4 to 62 fermions held together by springs and Coulomb repulsion in two dimensions

N identical fermions move in the two-dimensional continuum at zero total momentum, with H = Σpᵢ²/2m + Σv(rᵢⱼ) over all pairs and v(r) = r² + 0.5/r. Units are ħ = m = 1. They have three spin states. Bound the bottom E of the spectrum when these hold 2 + 1 + 1, 5 + 5 + 5, 8 + 8 + 7 or 21 + 21 + 20 particles.

Bounds are rounded outwards (lower ones down, upper ones up), with each boson energy in the summary rounded up. Gaps come from the printed numbers.

Pairs. At zero total momentum H is the sum over pairs of ap² + v with a = 2/N (Hall–Post), so an even pair is above that operator's lowest even level, and an odd pair above its lowest odd one. Even pairs outnumber odd ones by at most Σ(column − row) over the Young diagram whose columns are the spin populations.
Stars. H is also half the sum, over each choice of a central particle, of the others moving independently around it in ap² + v with a = 1/(N − 1) (Lévy-Leblond). They must fill its levels by Pauli's rule. Let Fₙ be the sum of the lowest n states; labels such as 1p count the levels within a partial wave. A spin state with n particles then contributes [(N − n)Fₙ + nFₙ₋₁]/2.
Upper bounds come from determinants of oscillator orbitals, the lowest being exp(−r²/2s), filled in the order x, y, xx, xy, …. With Q quanta, their internal kinetic energy is (Q + (N − 1))/2s, and their potential energy is a sum of Talmi integrals Iₖ, the means of v in the densities r²ᵏ exp(−r²/2s). As v is convex in r², any tangent α + λr² lies below it, and that solvable problem bounds E from the same side (envelope theory).

N = 2 + 1 + 1. At a = 1/2 the even and odd levels are at least 2.325 and 3.339. The diagram gives 2, so at least 2 of the 6 pairs are odd, and E ≥ 4 × 2.325 + 2 × 3.339 ≥ 15.97. At a = 1/3 the lowest states are at or above 2.120 (1s) and 2.869 (1p ×2), so E ≥ F₂ + 4 F₁ = 1 × 4.989 + 4 × 2.120 ≥ 13.46. The determinant has Q = 1 and ⟨H⟩ = 2/s + 4I₀ + 2I₁. At s = 0.435, I₀, I₁, … ≈ 1.820, 2.215, so ⟨H⟩ ≈ 4.60 + 11.71 and E ≤ 16.31. The tangent at r = 1.04 has α ≈ 0.7212 and λ ≈ 0.7778, so E ≥ 6α + 4√(8λ) ≥ 14.30.

N = 5 + 5 + 5. At a = 2/15 the even and odd levels are at least 1.792 and 2.139. The diagram gives −15, so at least 60 of the 105 pairs are odd, and E ≥ 45 × 1.792 + 60 × 2.139 ≥ 208.9. At a = 1/14 the lowest states are at or above 1.638 (1s), 1.832 (1p ×2) and 2.211 (1d ×2), so E ≥ 15 F₅ + 7.5 F₄ = 15 × 9.724 + 7.5 × 7.513 ≥ 202.2. The determinant has Q = 18 and ⟨H⟩ = 16/s + (2043/64)I₀ + (723/16)I₁ + (105/32)I₂ + (243/16)I₃ + (603/64)I₄. At s = 0.23, I₀, I₁, … ≈ 1.767, 1.573, 1.870, 2.248, 2.657, so ⟨H⟩ ≈ 69.6 + 192.8 and E ≤ 262.4. The tangent at r = 0.985 has α ≈ 0.7614 and λ ≈ 0.7384, so E ≥ 105α + 32√(30λ) ≥ 230.5.

N = 8 + 8 + 7. At a = 2/23 the even and odd levels are at least 1.682 and 1.916. The diagram gives −55, so at least 154 of the 253 pairs are odd, and E ≥ 99 × 1.682 + 154 × 1.916 ≥ 461.5. At a = 1/22 the lowest states are at or above 1.551 (1s), 1.675 (1p ×2), 1.945 (1d ×2), 2.277 (1f ×2) and 2.316 (2s), so E ≥ 15 F₈ + 16 F₇ + 3.5 F₆ = 15 × 15.661 + 16 × 13.345 + 3.5 × 11.068 ≥ 487.1. The determinant has Q = 39 and ⟨H⟩ = 30.5/s + ⟨V⟩. At s = 0.187, ⟨H⟩ ≈ 163.1 + 462.1 and E ≤ 625.2. The tangent at r = 0.978 has α ≈ 0.7669 and λ ≈ 0.7327, so E ≥ 253α + 61√(46λ) ≥ 548.1.

N = 21 + 21 + 20. At a = 1/31 the even and odd levels are at least 1.495 and 1.584. The diagram gives −549, so at least 1220 of the 1891 pairs are odd, and E ≥ 671 × 1.495 + 1220 × 1.584 ≥ 2935. At a = 1/61 the lowest states are at or above 1.409 (1s), 1.453 (1p ×2), 1.569 (1d ×2), 1.728 (1f ×2), 1.864 (2s), 1.913 (1g ×2), 1.915 (2p ×2), 2.041 (2d ×2), 2.115 (1h ×2), 2.209 (2f ×2), 2.328 (3s) and 2.329 (1i ×2), so E ≥ 41 F₂₁ + 42 F₂₀ + 10 F₁₉ = 41 × 40.145 + 42 × 37.816 + 10 × 35.487 ≥ 3589. The determinant has Q = 205 and ⟨H⟩ = 133/s + ⟨V⟩. At s = 0.116, ⟨H⟩ ≈ 1146.6 + 3429.5 and E ≤ 4577. The tangent at r = 0.961 has α ≈ 0.7804 and λ ≈ 0.7183, so E ≥ 1891α + 266√(124λ) ≥ 3986.

Summary. The first bound puts every pair in the even level. The gap is between the best lower bound and the upper one, relative to the trial state's kinetic energy.
N | no Pauli rule | parity | stars | envelope | upper bound | gap
2 + 1 + 1 | 13.95 | 15.97 | 13.46 | 14.30 | 16.31 | 7.4% (parity)
5 + 5 + 5 | 188.1 | 208.9 | 202.2 | 230.5 | 262.4 | 46% (envelope)
8 + 8 + 7 | 425.5 | 461.5 | 487.1 | 548.1 | 625.2 | 47% (envelope)
21 + 21 + 20 | 2827 | 2935 | 3589 | 3986 | 4577 | 52% (envelope)
Subtracting the energy of a Gaussian state of as many bosons proves that antisymmetry costs at least 15.97 − 14.32 = 1.65 for N = 4, 230.5 − 204.8 = 25.7 for N = 15, 548.1 − 476.3 = 71.8 for N = 23 and 3986 − 3400 = 586 for N = 62.